Confining the equilibrium size of ¹A₁′ in two electrons on six charges 1/4 (triangle with its midpoints)

Two electrons move in the continuum around fixed point charges: X(1), X(2) and X(3) form an equilateral triangle of side 2R, and X(4), X(5) and X(6) are the midpoints of the sides opposite them, in that order. In atomic units Ĥ = h₁ + h₂ + 1/r₁₂ + C/R, with h = −∇²/2 − (1/4)/r_X(1) − (1/4)/r_X(2) − (1/4)/r_X(3) − (1/4)/r_X(4) − (1/4)/r_X(5) − (1/4)/r_X(6). Here C/R is the centres' exact repulsion, so C is 9·(1/16)/1 + 3·(1/16)/1.732 + 3·(1/16)/2 ≈ 0.765. The point group is D3h, with X(1) at (1.15, 0, 0)R and X(4) at (−0.58, 0, 0)R and the others placed by symmetry. E(R) is the lowest level in ¹A₁′ (totally symmetric). Where is its minimum, with the shape held fixed?

Bounds are rounded outwards (lower ones down, upper ones up), C is rounded down in the bound for small R, and each chord's constant term comes from its rounded slope. Gaps and the percentage come from the printed numbers, and the gaps are rounded up.

At each size, h is replaced by certified lower bounds on its levels, and 1/r₁₂ by the smaller (Q r₁₂ Q)⁻¹ on a set Q of orbital pairs. That is Bazley's lower bound on E, and it also gives a ρ below the next level. A normalized ψ of K correlated Gaussians gives the upper bound λ, with residual r = (Ĥ − λ)ψ. For a shift c that makes Ĥ + c positive, (Ĥ − E)(Ĥ − ρ)/(Ĥ + c) ≥ 0. This weighted form of Temple's inequality puts E within the gap μ(ρ + c)/(ρ − λ) of λ, for a certified μ ≥ ⟨r|(Ĥ + c)⁻¹|r⟩, rounded up far enough to cover the rounding of λ. An uncertified scan with a small basis locates the well and guides the choice of sizes. At R = 2.03, where ρ = −0.172 and c = 1.004:

K | λ | weighted gap
8 | −0.2781 | 0.00156·0.832/0.1061 ≤ 0.0123
16 | −0.27862 | 0.000259·0.832/0.10662 ≤ 0.00203
32 | −0.278713 | 3.79×10⁻⁵·0.832/0.106713 ≤ 0.000296
64 | −0.2787250 | 4.24×10⁻⁶·0.832/0.1067250 ≤ 0.0000331
128 | −0.27872635 | 5.02×10⁻⁷·0.832/0.10672635 ≤ 0.00000392

The well's lowest upper bound is U = −0.27872635, at R = 2.03. Other sizes, each with its own c, can do with fewer Gaussians where they lie well above that:

R | Bazley | ρ | K | λ | weighted gap | best lower bound L | seconds
1.2 | −0.2340 | −0.074 | 16 | −0.22459 | 0.000231·1.359/0.15059 ≤ 0.00209 | −0.22668 | 17
1.8 | −0.2827 | −0.160 | 32 | −0.276458 | 2.91×10⁻⁵·1.066/0.116458 ≤ 0.000267 | −0.276725 | 20
1.98 | −0.2839 | −0.170 | 128 | −0.27862607 | 4.57×10⁻⁷·0.844/0.10862607 ≤ 0.00000356 | −0.27862963 | 70
2.018 | −0.2839 | −0.172 | 128 | −0.27871874 | 5.76×10⁻⁷·0.83/0.10671874 ≤ 0.00000448 | −0.27872322 | 75
2.03 | −0.2837 | −0.172 | 128 | −0.27872635 | 5.02×10⁻⁷·0.832/0.10672635 ≤ 0.00000392 | −0.27873027 | 75
2.048 | −0.2838 | −0.173 | 128 | −0.27871923 | 4.79×10⁻⁷·0.834/0.10571923 ≤ 0.00000378 | −0.27872301 | 67
2.09 | −0.2832 | −0.175 | 128 | −0.27862108 | 4.69×10⁻⁷·0.82/0.10362108 ≤ 0.00000372 | −0.27862480 | 73
2.3 | −0.2807 | −0.180 | 64 | −0.2767364 | 4.10×10⁻⁶·0.768/0.0967364 ≤ 0.0000326 | −0.2767690 | 28
3.5 | −0.2508 | −0.182 | 8 | −0.2485 | 0.00130·0.56/0.0665 ≤ 0.0110 | −0.2508 | 18
7.5 | −0.1729 | −0.151 | 8 | −0.17193 | 0.00122·0.278/0.02093 ≤ 0.01621 | −0.1729 | 32
16 | −0.1173 | −0.118 | 8 | −0.1105 | no bound | −0.1173 | 32

Scaling lengths by R turns R²Ĥ into a kinetic energy plus R times a fixed potential, so R²E is concave and lies above its chords. Between sizes a and b, R²(E − U) is therefore at least its own chord less |U|(R − a)(b − R). Give each size with L > U the reach w = R√((L − U)/|U|), rounded down. By Cauchy–Schwarz, E stays above U between two sizes whose reaches add up to more than the step between them:

R | L − U | w | w + next w, against the step
1.2 | 0.05204635 | 0.518 | 0.67 > 0.6
1.8 | 0.00200135 | 0.152 | 0.1888 > 0.18
1.98 | 0.00009672 | 0.0368 | 0.04356 > 0.038
2.018 | 0.00000313 | 0.00676 | —
2.03 | −0.00000392 | no reach | —
2.048 | 0.00000334 | 0.00708 | 0.04688 > 0.042
2.09 | 0.00010155 | 0.0398 | 0.2318 > 0.21
2.3 | 0.00195735 | 0.192 | 1.292 > 1.2
3.5 | 0.02792635 | 1.1 | 5.72 > 4
7.5 | 0.10582635 | 4.62 | 16.72 > 8.5
16 | 0.16142635 | 12.1 | —

For small R, uniting the centres and dropping the electrons' repulsion (1s², charge 3/2) gives E ≥ −2.25 + 0.7645/R, which is at least 0.29 up to R = 0.3. Its reach there is 0.428, and 0.946 > 0.9 joins it to R = 1.2. For large R, the lowest level of h is above −0.1097 at R = 16 and never falls on stretching (Lieb and Simon), so from there on E ≥ −0.2194 > U. Over all R, then, E is lowest between R = 2.018 and 2.048 (±0.74%). The chords there, rounded down to R²E ≥ 1.14668646 − 1.13069263R and 1.15537022 − 1.13497034R, keep E above −0.2787305 and −0.2787327, so that minimum is in [−0.2787327, −0.27872635]. Bazley's bounds alone first exceed U at R = 1.2 and 3.5, going outwards.